⁷³Kr in the p3/2–f5/2–p1/2 shell model with a surface delta force

⁷³Kr is modelled as eight protons and nine neutrons outside an inert ⁵⁶Ni core, in the finite basis of the orbits 1p3/2, 0f5/2 and 1p1/2 at ε = 0, 0.8 and 1.1 MeV. They interact only through the surface delta force −4πA δ(Ω₁₂), with all radial integrals set to 1 and A = 0.4 MeV. Bound the ground-state energy E, the lowest of 13,029 levels.

Bounds are rounded outwards (lower ones down, upper ones up). Gaps come from the printed numbers, and each set of other percentages is rounded to sum to 100%, counting any unlisted rest.

Diagonal elements of the interaction V, in MeV:
p3/2–p3/2, J = 0…3: −0.80, −0.48, −0.16, −0.48
p3/2–f5/2, J = 1…4: −1.44, −0.57, −0.30, −0.57 (T = 0) and 0, −0.14, 0, −0.46 (T = 1)
p3/2–p1/2, J = 1, 2: −0.80, −0.48 (T = 0) and 0, −0.32 (T = 1)
f5/2–f5/2, J = 0…5: −1.20, −0.65, −0.27, −0.37, −0.11, −0.57
f5/2–p1/2, J = 2, 3: −0.32, −0.80 (T = 0) and −0.48, 0 (T = 1)
p1/2–p1/2, J = 0, 1: −0.40, −0.40
Between J = 0 pairs in p3/2, f5/2, p1/2, V ≈ [−0.80, −0.98, −0.57; −0.98, −1.20, −0.69; −0.57, −0.69, −0.40].

Average over all determinants of protons (p3/2)⁴ (f5/2)⁴, neutrons (p3/2)⁴ (f5/2)⁵. Pair counts times means of the unrounded V, isospin 0 then 1, are 10·(−0.480) + 18·(−0.267) for p3/2–p3/2, 18·(−0.600) + 54·(−0.200) for p3/2–f5/2 and (35/3)·(−0.514) + (73/3)·(−0.240) for f5/2–f5/2. With Σε = 7.2, this centroid, which E can't exceed, is about −35.84.

H is the sum over 136 pairs of V + (ε₁ + ε₂)/16, whose lowest eigenvalues, with their (J, T), are at least −2.329 (0, 1), −2.328 (1, 0), −1.320 (1, 0), −1.300 (2, 0) and −1.290 (2, 1). So E ≥ 136·(−2.329) ≥ −316.75. By Sasaki's bound one pair state holds at most (17 − 1)/2 = 8 pairs, so filling the multiplets gives E ≥ 24·(−2.329) + 24·(−2.328) + 24·(−1.320) + 40·(−1.300) + 24·(−1.290) ≥ −226.41.

Minimizing ⟨H⟩ over two-body density matrices that obey necessary conditions gives a lower bound. Coupled to good angular momentum, the matrix has 63 entries, with ⟨T²⟩ ≥ 3/4. D, Q and G require ⟨O†O⟩ ≥ 0 for O = aa, a†a† and a†a, and T1 and T2 require ⟨O†O + OO†⟩ ≥ 0 for a†a†a† and a†a†a, in blocks labelled by the rank and isospin of O. Where a row's optimum clearly violates a block not yet imposed, one is named.
conditions | blocks, largest size | E ≥ | gap | violated eigenvalue | time
D | 10, 5 | −316.65 | 3964% | G(1, 0): −11 | 20 ms
DQ | 20, 5 | −76.66 | 491% | G(1, 0): −1.7 | 40 ms
DG | 22, 8 | −48.75 | 87% | Q(2, 0): −0.21 | 70 ms
DQG | 32, 8 | −47.33 | 66% | T2(3/2, 1/2): −0.19 | 90 ms
+T1 | 45, 22 | −47.30 | 66% | T2(3/2, 1/2): −0.16 | 0.2 s
+T2 | 60, 66 | −44.85 | 30% | – | 0.8 s
From above, Hartree–Fock (0.2 s) gives −40.93 and diagonalization (13,029 states, 2 s) gives −42.75. So −44.85 ≤ E ≤ −42.75 MeV, with the lower bound from the +T2 row, whose own certificate isn't printed. Gaps to that upper bound are shares of 6.91 MeV, the trial state's gain below the centroid.

In the trial state, the DQG certificate's squares make up its gap of 4.58 MeV (G 92%, Q 8%). Of its 12 G blocks, these matter most. Listed, from unrounded values, are the lowest eigenvalue at the DQ optimum, the MeV lost if the block is dropped, its squares' value in the trial state, and the main transitions in its leading square.
block | eigenvalue | loss | value | transitions
(1, 0) | −1.67 | 4.1 | 0.42 | 41% p3/2→p3/2, 23% f5/2→p3/2, 19% p3/2→f5/2
(2, 1) | −0.32 | 0.84 | 0.82 | 33% p1/2→p3/2, 23% f5/2→p3/2, 22% f5/2→p1/2
(3, 0) | −1.60 | 0.83 | 0.82 | 42% p1/2→f5/2, 17% f5/2→p1/2, 16% f5/2→p3/2
(1, 1) | −0.33 | 0.80 | 0.85 | 31% f5/2→p3/2, 25% p3/2→f5/2, 25% f5/2→f5/2
(2, 0) | −1.60 | 0.59 | 0.50 | 39% p1/2→p3/2, 17% f5/2→p3/2, 17% p3/2→f5/2
(3, 1) | −0.32 | 0.15 | 0.81 | 40% p1/2→f5/2, 25% f5/2→f5/2, 18% f5/2→p1/2

The orbits' occupations (uncertified), and the number of pairs in the fullest J = 0 isotriplet, with I the total spin:
optimum | p3/2 | f5/2 | p1/2 | pairs | ⟨I²⟩
DQ | 6.02 | 8.32 | 2.66 | 22.23 | −203.2
DQG | 6.03 | 8.64 | 2.33 | 3.27 | 0.2
+T1 | 6.01 | 8.57 | 2.42 | 3.43 | 0.1
+T2 | 6.63 | 8.27 | 2.10 | 2.88 | 0.3
Hartree–Fock | 6.57 | 8.10 | 2.33 | 2.16 | 23.3
diagonalization | 6.52 | 8.06 | 2.42 | 2.55 | 3.8
The +T2 optimum is still no state, as an odd number of nucleons has ⟨I²⟩ ≥ 3/4.

The lowest level of each of these spins, with the same H, has these two lower bounds and upper bound:
I | DQG | +T2 | E ≤
1/2 | −47.32 | −44.84 | −42.70
3/2 | −47.23 | −44.70 | −42.75
5/2 | −47.05 | −44.44 | −42.66
7/2 | −46.76 | −44.05 | −42.10
9/2 | −46.36 | −43.53 | −41.52
11/2 | −45.83 | −42.86 | −40.69
13/2 | −45.03 | −42.04 | −40.17
These figures can't order I = 1/2, 5/2, 7/2, 9/2 or 11/2 against I = 3/2. Above the I = 3/2 level, I = 13/2 lies at 0.71 to 4.53 MeV.